Power iteration with two-sided bounds for the transverse-field Ising model on a triangle with a tail

The bonds ⟨ij⟩ are 1–2, 1–3, 2–3, 3–4. With Pauli matrices, H = Σ J ZᵢZⱼ − Σ h Xᵢ. Enclose the lowest eigenvalue E₀ for
  (a) J = −1 on 3–4 and 1 elsewhere; h = 1 on site 3, 2 on site 4 and 3 elsewhere
  (b) J = 1; h = 3

Bounds are rounded outwards (lower ones down, upper ones up). Percentages come from the rounded numbers as printed.

(a) No off-diagonal element is positive, so by Perron–Frobenius some ground state is nonnegative and has every symmetry. Up to the site permutation (1 2), and flipping all spins, the amplitudes (with their weights) are ψ₁ on ↑↑↑↑ (2), ψ₂ on ↓↑↑↑ (4), ψ₃ on ↑↑↓↑ (2), ψ₄ on ↑↑↑↓ (2), ψ₅ on ↓↓↑↑ (2), ψ₆ on ↓↑↓↑ (4). The weight w counts the configurations that share an amplitude. H is symmetric for the squared norm Σ wψ², and ⟨H⟩ = Σ wψ(Hψ)/Σ wψ². On the amplitudes, H acts as
  (Hψ)₁ = 2ψ₁ − 6ψ₂ − ψ₃ − 2ψ₄
  (Hψ)₂ = −3ψ₁ − 2ψ₂ − 3ψ₅ − 3ψ₆
  (Hψ)₃ = −ψ₁ − 2ψ₅ − 6ψ₆
  (Hψ)₄ = −2ψ₁ + 4ψ₄ − ψ₅ − 6ψ₆
  (Hψ)₅ = −6ψ₂ − 2ψ₃ − ψ₄ − 2ψ₅
  (Hψ)₆ = −3ψ₂ − 3ψ₃ − 3ψ₄

For any positive ψ, E₀ lies between the least and the greatest ratio Hψ/ψ (Collatz–Wielandt), taken entry by entry. A well-chosen constant minus H amplifies the ground state. Apply 3 − H repeatedly, removing common factors. Each row gives valid bounds, rounded outwards, with the first entry that sets each, and the best are kept:
ψ | Hψ | least ratio | greatest ratio
(1, 1, 1, 1, 1, 1) | (−7, −11, −9, −5, −11, −9) | −11.0000 (ψ₂) | −5.0000 (ψ₄)
(5, 7, 6, 4, 7, 6) | (−46, −68, −55, −37, −72, −51) | −10.2858 (ψ₅) | −8.5000 (ψ₆)
(61, 89, 73, 49, 93, 69) | (−583, −847, −661, −433, −915, −633) | −9.8388 (ψ₅) | −8.8367 (ψ₄)
(383, 557, 440, 290, 597, 420) | (−3596, −5314, −4097, −2723, −5706, −3861) | −9.5578 (ψ₅) | −9.1928 (ψ₆)
The last ψ has ⟨H⟩ = −33078272/3508192 ≤ −9.4288.

Hence −9.5578 ≤ E₀ ≤ −9.4288, a gap of 1.7% of the trial energy's depth below the best unsymmetrized configuration (at −2). Numerically (uncertified) E₀ ≈ −9.4319, so the lower bound has 98% of the slack.

(b) Now
  (Hψ)₁ = 4ψ₁ − 6ψ₂ − 3ψ₃ − 3ψ₄
  (Hψ)₂ = −3ψ₁ − 3ψ₅ − 6ψ₆
  (Hψ)₃ = −3ψ₁ − 2ψ₃ − 3ψ₅ − 6ψ₆
  (Hψ)₄ = −3ψ₁ + 2ψ₄ − 3ψ₅ − 6ψ₆
  (Hψ)₅ = −6ψ₂ − 3ψ₃ − 3ψ₄
  (Hψ)₆ = −6ψ₂ − 3ψ₃ − 3ψ₄ − 2ψ₆

Apply 4 − H repeatedly:
ψ | Hψ | least ratio | greatest ratio
(1, 1, 1, 1, 1, 1) | (−8, −12, −14, −10, −12, −14) | −14.0000 (ψ₃) | −8.0000 (ψ₁)
(6, 8, 9, 7, 8, 9) | (−72, −96, −114, −82, −96, −114) | −12.6667 (ψ₃) | −11.7142 (ψ₄)
(48, 64, 75, 55, 64, 75) | (−582, −786, −936, −676, −774, −924) | −12.4800 (ψ₃) | −12.0937 (ψ₅)
(387, 521, 618, 448, 515, 612) | (−4776, −6378, −7614, −5482, −6324, −7548) | −12.3411 (ψ₁) | −12.2366 (ψ₄)
The last ψ has ⟨H⟩ = −56302376/4579184 ≤ −12.2952.

Hence −12.3411 ≤ E₀ ≤ −12.2952, a gap of 0.45% of the trial energy's depth below the best unsymmetrized configuration (at −2). Numerically E₀ ≈ −12.2954, so the lower bound has over 99% of the slack.